Which solvable potential comes closest to the isochrone potential?

In the continuum in three dimensions, H = −½∇² + V(r) (ħ = 1, unit mass), with V(r) = −4/(1 + √(1 + r²)). With n radial nodes, bound the levels (n = 0, ℓ = 3), (n = 1, ℓ = 2), (n = 2, ℓ = 1) and (n = 3, ℓ = 0) by pointwise comparison with solvable potentials. Errors, in brackets, are relative to the binding energy.

Bounds are rounded outwards (lower ones down, upper ones up). Errors and the gap come from the printed numbers.

Let U be V plus the centrifugal term. If U − W ≥ c everywhere, min–max puts each level above c plus W's level, and U − W ≤ c puts it below. Each c is proved in interval arithmetic, for rounded parameters. Only some of the forms tried are listed. On each side the last is the best, leaving aside any that barely improves on a simpler one. Errors are measured from the middle of the node count's interval.

For n = 0, ℓ = 3, U = −4/(1 + √(1 + r²)) + 6/r², and a validated node count gives −0.332331 < E < −0.332330.
- The Coulomb form, W = ½[s(s − 1)/r² − b/r], has the level ½[−b²/(2n + 2s)²]. With s = 4 and b = 5.57: W = 6/r² − 2.785/r and U − W ≥ −0.1008, tightest at r ≈ 5.7. Adding ½[−(5.57/8)²] ≈ −0.2424 gives E ≥ −0.344 (3.5%).
- The Pöschl–Teller form, W = ½[α²s(s − 1)/sinh²(αr) − α²b(b + 1) sech²(αr)], has the level ½[−α²(b − s − 2n)²] if b > s + 2n. With α = 0.16, s = 3.09 and b = 5.73: W = 0.08266368/sinh²(0.16r) − 0.49360512 sech²(0.16r) and U − W ≥ −0.24616, tightest at r ≈ 4.1 and 8.0. Adding ½[−(0.16·2.64)²] ≈ −0.08921 gives E ≥ −0.3354 (0.92%).
- From below, the search found no gain from moving s away from 4 in the Coulomb form.
- Pöschl–Teller, with α = 0.11, s = 4 and b = 11.1: W = 0.0726/sinh²(0.11r) − 0.8125755 sech²(0.11r) and U − W ≤ 0.0004, tightest at r ≈ 6.5 and ∞. Adding ½[−(0.11·7.1)²] ≈ −0.3050 gives E ≤ −0.304 (8.5%).
- Kratzer, with s = 4.83 and b = 7.86: W = 9.24945/r² − 3.93/r and U − W ≤ 0.00021, tightest at r ≈ 5.2. Adding ½[−(7.86/9.66)²] ≈ −0.33103 gives E ≤ −0.3308 (0.46%).
- The trigonometric Rosen–Morse form, W = ½[s(s − 1)α²/sin²(αr) − bα cot(αr)], has the level ½[−b²/(2n + 2s)² + α²(n + s)²] inside a wall at π/α. With α = 0.037, s = 4.68 and b = 7.28: W = 0.0117887328/sin²(0.037r) − 0.13468 cot(0.037r) and U − W ≤ −0.044537, tightest at r ≈ 4.4 and 7.4. Adding ½[0.17316² − (7.28/9.36)²] ≈ −0.287477 gives E ≤ −0.33201 (0.096%).
The gap is 1.0%. This is how far the two best curves lie from U:
r | 3.1 | 4.5 | 6.3 | 8.6 | 11
probability inside r | 2% | 15% | 50% | 85% | 97%
Pöschl–Teller, below | 0.01081 | 0.00062 | 0.00142 | 0.00036 | 0.00841
trigonometric Rosen–Morse, above | 0.00164 | 4×10⁻⁶ | 0.00004 | 0.00007 | 0.00075

For n = 1, ℓ = 2, U = −4/(1 + √(1 + r²)) + 3/r², and a validated node count gives −0.30690 < E < −0.30689.
- Coulomb, with s = 3 and b = 5.56: W = 3/r² − 2.78/r and U − W ≥ −0.1017, tightest at r ≈ 5.7. Adding ½[−(5.56/8)²] ≈ −0.2415 gives E ≥ −0.344 (12%).
- Pöschl–Teller, with α = 0.18, s = 2.35 and b = 6.08: W = 0.0513945/sinh²(0.18r) − 0.69735168 sech²(0.18r) and U − W ≥ −0.2684, tightest at r ≈ 2.5 and 8.8. Adding ½[−(0.18·1.73)²] ≈ −0.04848 gives E ≥ −0.3169 (3.3%).
- Pöschl–Teller, with α = 0.092, s = 3 and b = 12.5: W = 0.025392/sinh²(0.092r) − 0.71415 sech²(0.092r) and U − W ≤ 0.0001, tightest at r ≈ 7.8 and ∞. Adding ½[−(0.092·7.5)²] ≈ −0.23805 gives E ≤ −0.237 (23%).
- Kratzer, with s = 4.05 and b = 7.83: W = 6.17625/r² − 3.915/r and U − W ≤ 0.00016, tightest at r ≈ 4.7 and ∞. Adding ½[−(7.83/10.1)²] ≈ −0.30050 gives E ≤ −0.3003 (2.1%).
- Trigonometric Rosen–Morse, with α = 0.048, s = 3.76 and b = 6.86: W = 0.0119549952/sin²(0.048r) − 0.16464 cot(0.048r) and U − W ≤ −0.07179, tightest at r ≈ 9.6. Adding ½[0.22848² − (6.86/9.52)²] ≈ −0.23352 gives E ≤ −0.3053 (0.52%).

For n = 2, ℓ = 1, U = −4/(1 + √(1 + r²)) + 1/r², and a validated node count gives −0.27645 < E < −0.27644.
- Coulomb, with s = 2 and b = 5.58: W = 1/r² − 2.79/r and U − W ≥ −0.0999, tightest at r ≈ 5.7. Adding ½[−(5.58/8)²] ≈ −0.2433 gives E ≥ −0.344 (24%).
- Pöschl–Teller, with α = 0.19, s = 1.54 and b = 6.84: W = 0.01501038/sinh²(0.19r) − 0.96794208 sech²(0.19r) and U − W ≥ −0.2707, tightest at r ≈ 1.5 and 9.8. Adding ½[−(0.19·1.3)²] ≈ −0.0305 gives E ≥ −0.302 (9.2%).
- Pöschl–Teller, with α = 0.075, s = 2 and b = 14.2: W = 0.005625/sinh²(0.075r) − 0.60705 sech²(0.075r) and U − W ≤ 0.0023, tightest at r ≈ 9.6 and ∞. Adding ½[−(0.075·8.2)²] ≈ −0.1891 gives E ≤ −0.186 (33%).
- Kratzer, with s = 3.39 and b = 7.77: W = 4.05105/r² − 3.885/r and U − W ≤ 0, tightest at r ≈ 4.1 and ∞. Adding ½[−(7.77/10.78)²] ≈ −0.2598 gives E ≤ −0.259 (6.3%).
- Trigonometric Rosen–Morse, with α = 0.058, s = 2.92 and b = 6.38: W = 0.0094299648/sin²(0.058r) − 0.18502 cot(0.058r) and U − W ≤ −0.10083, tightest at r ≈ 1.8 and 11. Adding ½[0.28536² − (6.38/9.84)²] ≈ −0.16948 gives E ≤ −0.2703 (2.2%).

For n = 3, ℓ = 0, U = −4/(1 + √(1 + r²)), and a validated node count gives −0.2417 < E < −0.2416.
- Coulomb, with s = 1 and b = 5.59: W = −2.795/r and U − W ≥ −0.0991, tightest at r ≈ 5.8. Adding ½[−(5.59/8)²] ≈ −0.2441 gives E ≥ −0.344 (42%).
- Pöschl–Teller, with α = 0.2, s = 0.78 and b = 7.86: W = −0.003432/sinh²(0.2r) − 1.392792 sech²(0.2r) and U − W ≥ −0.2654, tightest at r ≈ 0.76 and 11. Adding ½[−(0.2·1.08)²] ≈ −0.0233 gives E ≥ −0.289 (20%).
- Pöschl–Teller, with α = 0.06, s = 1 and b = 16.1: W = −0.495558 sech²(0.06r) and U − W ≤ 0.0004, tightest at r ≈ 12 and ∞. Adding ½[−(0.06·9.1)²] ≈ −0.1491 gives E ≤ −0.148 (39%).
- Kratzer, with s = 2.99 and b = 7.73: W = 2.97505/r² − 3.865/r and U − W ≤ 0, tightest at r ≈ 3.8 and ∞. Adding ½[−(7.73/11.98)²] ≈ −0.2082 gives E ≤ −0.208 (14%).
- Trigonometric Rosen–Morse, with α = 0.061, s = 2.27 and b = 5.86: W = 0.00536363545/sin²(0.061r) − 0.17873 cot(0.061r) and U − W ≤ −0.1194, tightest at r ≈ 1.4 and 13. Adding ½[0.32147² − (5.86/10.54)²] ≈ −0.1029 gives E ≤ −0.222 (8.1%).

By these comparisons, the step from (n = 0, ℓ = 3) up to (n = 1, ℓ = 2) is between 0.015 and 0.031, which proves their order.